Young-diagram inequalities for the SU(4) chain of linked three-pointed stars

For each n ∈ ℤ, the sites aₙ, bₙ, cₙ and dₙ have four states (colours), P swaps two sites, and

H = Σₙ [4 [P(aₙ, bₙ) + P(bₙ, cₙ) + P(bₙ, dₙ)] − 3 P(dₙ, aₙ₊₁)].

Bound the ground-state energy per cell, e, in exact rationals.

Bounds and percentage ranges are rounded outwards (lower ends down, upper ends up). The gap and percentages come from the printed bounds.

Averaged over n, let x = ⟨P(aₙ, bₙ) + P(bₙ, dₙ)⟩/2, y = ⟨P(bₙ, cₙ)⟩ and z = ⟨P(dₙ, aₙ₊₁)⟩, so that e = 8x + 4y − 3z. A block here is two groups of sites, with one coupling inside each and one between them. The sum P(A) of all swaps in a group equals Σ(column − row) over the boxes of its Young diagram, which has at most four rows and is written by row lengths. The swaps across are P(A; B) = P(A ∪ B) − P(A) − P(B), and α⊗β → γ gives the diagrams of A, B and A ∪ B. A block's lowest level, averaged over its images under the lattice's symmetries, is a linear inequality on the means, and a linear program combines these.

Single bonds give x ≥ −1, y ≥ −1 and z ≤ 1, so e ≥ −8 − 4 − 3 = −15. Such blocks of three, four, five or six gain nothing in x, y and z alone.

All two-group blocks of up to six among seven consecutive sites (ordered a₁, b₁, c₁, d₁, a₂, …), with 16 unknowns, stay at −15.

From above, take products of antisymmetrized blocks. A swap is −1 inside one, and between blocks its mean is the chance of equal colours. Periods of 1, 2 and 3 cells were searched.
- Single sites, repeated every cell: give colour 1 to a₁, c₁, d₁ and colour 2 to b₁. Then x = 0, y = 0 and z = 1, so e ≤ −3.
- Pairs, repeated every cell: antisymmetrize b₁c₁ in colours {1, 2}; give colour 3 to a₁, d₁. Then x = 0, y = −1 and z = 1, so e ≤ −7.
- Up to four sites, repeated every cell: antisymmetrize a₁b₁c₁d₁ in a singlet. Then x = −1, y = −1 and z = 1/4, so e ≤ −51/4 = −12.75.

Numerically, weighted clusters of 8 sites certify e ≥ −13.542 (0.7 s for the best cluster tried), and a matrix-product state of bond dimension 32 certifies e ≤ −13.474 (4 s). The gap between the rational bounds −15 and −51/4 is 2.25, about 14% of the best upper bound's depth below the infinite-temperature energy of 2.25. By the numerical bounds, the rational lower bound's own error is 64 to 68% of that gap.

The matrix-product state has x = −0.935, y = −0.995 and z = 0.671 (uncertified). Its excess over −15 is the sum of each inequality's slack times its multiplier:

inequality | slack | multiplier | product
x ≥ −1 | 0.065 | 8 | 0.520
y ≥ −1 | 0.005 | 4 | 0.020
z ≤ 1 | 0.329 | 3 | 0.987

These products, from the rounded means, add up to 1.527.